Bounds on ground-state correlations in the extended Hubbard model on a chain with four-rings and five sites per cell at n = 1

Spin-½ electrons move on an infinite one-dimensional lattice with sites A, B, C, D and E in each cell. Each cell's bonds, with the far end's cell offset in brackets, are of three types:
  α: A–C, A–E
  β: B–C, B–E, C–D, D–E
  γ: A–E(1), C–A(1)
Coordination numbers are 4 for A, C and E, and 2 for B and D.

  H = Σ_bonds [−t T_ij + V q_i q_j] + Σ_sites (U/2) q_i²,

with T_ij = Σ_σ (c†_iσ c_jσ + h.c.) and q_i = n_i − 1. Here t = 1, V = 2 and U = 6. There is n = 1 electron per site, and e is the ground-state energy per site. What can be proved about ⟨q(B0)²⟩ and ⟨S(B0)·S(C0)⟩, with S_i the spin at i, and about other local means, in any ground state averaged over the translations and point symmetries of H? Sites are named by position, so B1 is site B of cell 1.

Bounds and proved ranges are rounded outwards (lower ends down, upper ends up). Percentages and ratios come from the printed numbers.

Averaging also over spin rotations and the particle–hole symmetry changes none of the means bounded here. The state's expectation values (moments) have the given density, and obey four more kinds of constraint. Minimizing and maximizing a mean over all symmetric moments that do so is a semidefinite program, whose dual certifies the range.

Positivity: ⟨O†O⟩ ≥ 0 for every O on one bond, and for all linear combinations of the following. Operators are taken from windows: those of radius 0 to 5, counted in bonds, around the site C0 hold 1, 5, 10, 18, 22 and 28 sites. The largest supplies c_i; b_i. That of radius 1 supplies S_i; {n_i, n_i²}; c_i c_i; c†_i c_j; c_i c_j; q_i c_j; S_i c_j; c†_i c_j c_j; S_i S_j; S_i c_l; q_i c_l. Here a pair i, j is a bond; l is two bonds from i; b_iσ = (2n_i,−σ − 1)c_iσ. Adjoints and all spin components are included. Positivity is also imposed for all O on the sites A0 B0 C0 and A0 C0 E1. These involve 844 moments and give e ≥ −0.917.

Energy: a ground state lies below every trial state. Uncorrelated sites, filled at random so as to minimize just the on-site terms, have energy 0. A Hartree–Fock state (local spins up to 0.43, a net spin of 0.10 per site) gives e ≤ −0.616. Matrix-product states of bond dimension 16, 40 and 100 give e ≤ −0.631, −0.668 and −0.679, the last with Sᶻ = 1/2 per cell. Large domains of trial states with densities 4/5 and 6/5 give e ≤ −0.709. So the moments' energy is held below −0.709.

Stationarity: ⟨[H, O]⟩ = 0 for every number-conserving O. A search among O of low degree gave eight independent equations with no new moments, raising the bound to −0.916.

Stability: the state is a ground state of H − μN for some chemical potential μ, so ⟨O†[H − μN, O]⟩ ≥ 0. This is imposed for linear combinations of one-site operators from the window of radius 1. Particle–hole symmetry allows μ = 0, so they may add or remove particles. For Hermitian O it is the sum rule ⟨[O, [H, O]]⟩ ≥ 0:
  O = q(B0) gives 2⟨T(B0,C0)⟩ ≥ 0.

The table has the proved ranges as constraints are added, and then as some are weakened again.
constraints | ⟨q(B0)²⟩ | ⟨S(B0)·S(C0)⟩ | seconds
single bonds and energy | 0.000 to 1.000 | −0.741 to 0.238 | <0.1
positivity and energy | 0.024 to 0.938 | −0.401 to 0.098 | 2
+ stationarity | 0.033 to 0.929 | −0.392 to 0.097 | 2
+ stability | 0.033 to 0.929 | −0.392 to 0.097 | 2
all four, with the mean-field ceiling −0.616 | 0.017 to 0.962 | −0.414 to 0.144 | 3
no energy ceiling | 0.000 to 0.999 | −0.442 to 0.250 | 3
no energy ceiling and no stability | 0.000 to 1.000 | −0.457 to 0.250 | 2
For ⟨q(B0)²⟩, stationarity narrows the range by 2.0%. With no ceiling it is 1.1 times as wide. For ⟨S(B0)·S(C0)⟩, stationarity narrows the range by 2.0%. With no ceiling it is 1.4 times as wide.

With all constraints, and P_ij = c†_i↑ c†_i↓ c_j↓ c_j↑ + h.c., the proved ranges are these, beside uncertified values.
mean | bonds apart | proved range | best trial state | mean field
⟨q(B0)²⟩ | 0 | 0.033 to 0.929 | 0.856 | 0.126
⟨q(A0)²⟩ | 0 | 0.064 to 0.983 | 0.895 | 0.222
⟨q(C0)²⟩ | 0 | 0.157 to 0.900 | 0.809 | 0.228
⟨T(B0,C0)⟩ | 1 | 0.310 to 0.966 | 0.683 | 0.651
⟨T(C0,A1)⟩ | 1 | −0.054 to 1.298 | 0.461 | 0.700
⟨T(A0,C0)⟩ | 1 | −0.128 to 1.038 | 0.379 | 0.528
⟨S(B0)·S(C0)⟩ | 1 | −0.392 to 0.097 | −0.045 | −0.199
⟨S(A0)·S(C0)⟩ | 1 | −0.510 to 0.171 | −0.013 | −0.164
⟨S(C0)·S(A1)⟩ | 1 | −0.537 to 0.145 | −0.021 | −0.184
⟨S(A0)·S(B0)⟩ | 2 | −0.379 to 0.203 | −0.003 | 0.162
⟨q(C0) q(A1)⟩ | 1 | −0.876 to 0.021 | −0.739 | −0.061
⟨q(B0) q(C0)⟩ | 1 | −0.850 to −0.001 | −0.740 | −0.053
⟨q(A0) q(C0)⟩ | 1 | −0.868 to 0.055 | −0.732 | −0.035
⟨q(B0) q(A1)⟩ | 2 | −0.110 to 0.872 | 0.759 | −0.001
⟨P(C0,A1)⟩ | 1 | −0.324 to 0.422 | 0.017 | 0.061
⟨P(B0,C0)⟩ | 1 | −0.182 to 0.265 | 0.033 | 0.053

The sign of the spin correlation is left open for ⟨S(B0)·S(C0)⟩, ⟨S(A0)·S(C0)⟩, ⟨S(C0)·S(A1)⟩ and ⟨S(A0)·S(B0)⟩. The ranges exclude none of the mean-field values. The energy itself is known to 29% of the 0.709 gained over the uncorrelated sites: −0.916 ≤ e ≤ −0.709.